Moment hierarchy for the spin-1/2 Heisenberg model on the simplex-decorated square-octagon lattice, J = (1, 1, 1, 1)

Spins 1/2 sit on the infinite square-octagon lattice with every site replaced by a fully connected group of sites, one for each of its bonds. Its 2D cell has twelve sites (A1 to A4, B1 to B8), and A4(0,−1) is A4 shifted by (0,−1) cells. Each cell's 18 bonds form four symmetry classes:
class 1, J₁ = 1: A1–B1, A1–B3, A2–B2, A2–B4, A3–B6, A3–B8, A4–B5, A4–B7 (making three-site paths)
class 2, J₂ = 1: B1–B3, B2–B4, B5–B7, B6–B8 (making dimers)
class 3, J₃ = 1: B1–B2, B3–B6, B4–B5, B7–B8 (making dimers)
class 4, J₄ = 1: A1–A4(0,−1), A2–A3(1,0) (making dimers)
H = Σ J Sᵢ·Sⱼ counts each bond once, with ħ = 1. Bound the ground-state energy per site, e.

Bounds and proved ranges are rounded outwards (lower ends down, upper ends up), and a tiny safety margin can shift even round values. Gaps and percentages come from the printed numbers.

Let c₁, c₂, c₃, c₄ be the means of ⟨S·S⟩ over each class. Then e = (2/3)c₁ + (1/3)c₂ + (1/3)c₃ + (1/6)c₄. Squares give a first bound. Their four-spin terms cancel by S×S = iS, and an unbonded pair is given its extreme S·S.
Let S be A1's spin, and L₁ the sum over B1, B3 and L₄ the spin of A4(0,−1). For U = −2S − 0.4 L₁ − 0.5 L₄ + iS×(0.8 L₁ + L₄) and V = 1 + S·(0.8 L₁ + L₄),
  0 ≤ U†·U + V² = 4 + 5.12 S·L₁ + 6S·L₄ + 0.64 L₁² + 1.6 L₁·L₄ + L₄².
On average S·L₁ = 2c₁, S·L₄ = c₄, L₁² = 1.5 + 2c₂, L₁·L₄ ≤ 0.5 and L₄² = 0.75, so 10.24 c₁ + 1.28 c₂ + 6c₄ ≥ −6.51.
Let S be B1's spin, and L₁ the spin of A1, L₂ the spin of B3 and L₃ the spin of B2. For U = −2S − 0.4 L₁ − 0.4 L₂ − 0.5 L₃ + iS×(0.9 L₁ + 0.9 L₂ + L₃) and V = 1 + S·(0.9 L₁ + 0.9 L₂ + L₃),
  0 ≤ U†·U + V² = 4 + 5.47 S·L₁ + 5.47 S·L₂ + 6S·L₃ + 0.7675 L₁² + 1.535 L₁·L₂ + 1.75 L₁·L₃ + 0.7675 L₂² + 1.75 L₂·L₃ + L₃².
On average S·L₁ = c₁, S·L₂ = c₂, S·L₃ = c₃, L₁² = 0.75, L₁·L₂ = c₁, L₁·L₃ ≤ 0.25, L₂² = 0.75, L₂·L₃ ≤ 0.25 and L₃² = 0.75, so 7.005 c₁ + 5.47 c₂ + 6c₃ ≥ −6.77625.
Multiplying by 1/36 and 0.05456 and adding gives e ≥ −0.55055 + R, with the remainder R = 0.00003 c₁ − 0.00067 c₂ + 0.00598 c₃ (rounded away from zero). Since c₁ ≥ −3/4, c₂ ≤ 1/4 and c₃ ≥ −3/4, R ≥ −0.00468. So e ≥ −0.5553.

Any state bounds e from above. These repeat a unit along the given cell vectors, perhaps with commuting or disjoint gates on top, so that interval arithmetic can evaluate them on the infinite lattice.
optimized unit | repeated by | e ≤
twelve unentangled spins | (1,0) (0,1) | −0.25 + 10⁻⁶
twelve spins with 18 commuting gates exp(−iθSᶻSᶻ), one a bond, in local axes | (1,0) (0,1) | −0.4007
two 12-site clusters | (1,0) (0,2) | −0.4098
two 12-site clusters joined by four 4-site gates | (1,1) (1,−1) | −0.4497

The matrix ⟨P†Q⟩ over any list of operators is positive semidefinite in every state. A ground state averaged over symmetries keeps its energy, so entries can be equated under translations and 8 point operations, and many vanish or coincide by spin symmetries and time reversal. Optimizing over the remaining entries, or moments, is a semidefinite program, whose dual certificate is verified in interval arithmetic. Lists are centred on A1 and B1, with 1 included, and reach is the sum of an operator's sites' distances from the centre, in bonds. For example, with A1, B1, A4(0,−1) as sites 0 to 2, the matrix's real part, summed over components, includes
P \ Q | S₀ | S₁ | S₂ | iS₀×S₁ | iS₀×S₂
S₀ | 3/4 | c₁ | c₄ | −c₁ | −c₄
S₁ | c₁ | 3/4 | ⟨S₁·S₂⟩ | c₁ | 0
S₂ | c₄ | ⟨S₁·S₂⟩ | 3/4 | 0 | c₄
iS₀×S₁ | −c₁ | c₁ | 0 | 3/8 − (1/2)c₁ | (1/2)⟨S₁·S₂⟩
iS₀×S₂ | −c₄ | 0 | c₄ | (1/2)⟨S₁·S₂⟩ | 3/8 − (1/2)c₄

rung | operators added (how many at each centre) | moments | e ≥ | relative gap to −0.4497 | uncertified c₁, c₂, c₃, c₄ | seconds
1 | Sᵢ to reach 1 (4+4) | 7 | −0.7501 | 67% | −0.38, −0.38, −0.75, −0.75 | <0.1
2 | Sᵢ to reach 6 (41+42) | 137 | −0.7501 | 67% | −0.38, −0.37, −0.75, −0.75 | <0.1
3 | Sᵢ·Sⱼ on bonds to reach 8 (28+27) | 246 | −0.5823 | 29% | −0.25, −0.25, −0.66, −0.66 | 0.1
4 | Sᵢ×Sⱼ on bonds to reach 8 (28+27) | 461 | −0.4864 | 8.2% | −0.24, −0.25, −0.49, −0.49 | 0.3
5 | rank-2 SᵢSⱼ on bonds to reach 8 (28+27) | 461 | −0.4864 | 8.2% | −0.24, −0.25, −0.49, −0.49 | 0.3
6 | products of spins two steps apart to reach 4 (42+42) | 970 | −0.4834 | 7.5% | −0.21, −0.22, −0.54, −0.54 | 0.7
7 | three-spin products to reach 3 (28+28) | 1393 | −0.4717 | 4.9% | −0.19, −0.19, −0.57, −0.57 | 2
8 | Sᵢ to reach 8 (74+74); Sᵢ·Sⱼ on bonds to reach 10 (41+39); Sᵢ×Sⱼ on bonds to reach 14 (74+76); rank-2 SᵢSⱼ on bonds to reach 10 (41+39); products of spins two steps apart to reach 6 (72+75); three-spin products to reach 7 (72+72) | 4466 | −0.4694 | 4.4% | −0.18, −0.19, −0.57, −0.58 | 41
Rank 2 is the symmetric traceless part of the tensor product, and pairs two steps apart get all three products. Three-spin products live on connected triples, as Sᵢ(Sⱼ·Sₖ) and Sᵢ·(Sⱼ×Sₖ). The levels of a two-arm star require c₁ + c₄ ≥ −1, but rungs 1 and 2 have −1.13 and −1.13. Rung 3 has −0.91.

Starting from rung 7's −0.4717, each group of operators is either dropped or extended by one shell, and the extensions' gains were used to choose rung 8:
operators | e ≥ if dropped | next reach (how many) | moments | e ≥ if extended
Sᵢ | −0.4746 | 7 (56+57) | 1626 | −0.4716
Sᵢ·Sⱼ on bonds | −0.4718 | 9 (38+36) | 1488 | −0.4717
Sᵢ×Sⱼ on bonds | −0.4751 | 9 (38+36) | 1583 | −0.4713
rank-2 SᵢSⱼ on bonds | −0.4717 | 9 (38+36) | 1678 | −0.4717
products of spins two steps apart | −0.4721 | 5 (48+48) | 1468 | −0.4717
three-spin products | −0.4834 | 4 (36+36) | 1522 | −0.4716
Dropping three-spin products costs most, 0.0117 or 53% of that rung's gap. Of the extensions that were run, that of Sᵢ×Sⱼ on bonds gains most, 0.0004 or 1.8% of that rung's gap. Adding Sᵢ·Sⱼ on bonds gained 0.1678 at first, but only 0.0001 of that is lost by dropping them now.

Rung 8 raises the −0.5553 worked out above to −0.4694, with a separate certificate that isn't printed. So −0.4694 ≤ e ≤ −0.4497, which is 0.1997 to 0.2194 below the unentangled state's −0.25. Diagonalizing 12 sites with periods (1,0) (0,1) gives an uncertified −0.4751, which the lower bound rules out for the infinite lattice. Minimizing and maximizing a mean under rung 7 and e ≤ −0.4497 bounds it too.
symmetry-averaged mean | rung 8, uncertified | best trial state | proved range
c₁ | −0.176 | −0.084 | −0.362 to −0.040
c₂ | −0.194 | −0.293 | −0.519 to 0.093
c₃ | −0.571 | −0.553 | not run
c₄ | −0.580 | −0.672 | −0.735 to −0.270
S·S on A1–B2 (2 steps) | 0.104 | not run | −0.032 to 0.197
S·S on A1–B5(0,−1) (2 steps) | 0.103 | not run | 0.005 to 0.183
S·S on A1–B4 (3 steps) | −0.009 | not run | −0.239 to 0.209
S·S on A1–B4(0,−1) (3 steps) | −0.115 | not run | not run
S·S on A1–B5 (4 steps) | 0.019 | not run | not run

At other values of J₄, rung 7 and a state with commuting gates, its repeating unit and angles chosen afresh for each row, give these bounds, beside the rung's uncertified means:
J₄ | e ≥ | e ≤ | relative gap | c₁ | c₂ | c₃ | c₄ | S·S on A1–B2
0.25 | −0.4159 | −0.3749 | 11% | −0.32 | −0.02 | −0.55 | −0.27 | 0.15
0.5 | −0.4301 | −0.3779 | 14% | −0.28 | −0.07 | −0.56 | −0.40 | 0.14
0.75 | −0.4492 | −0.3862 | 16% | −0.23 | −0.14 | −0.56 | −0.50 | 0.12
1.25 | −0.4965 | −0.4310 | 15% | −0.15 | −0.22 | −0.57 | −0.62 | 0.09
1.5 | −0.5229 | −0.4616 | 13% | −0.13 | −0.25 | −0.57 | −0.65 | 0.08
2 | −0.5786 | −0.5233 | 11% | −0.10 | −0.29 | −0.56 | −0.69 | 0.07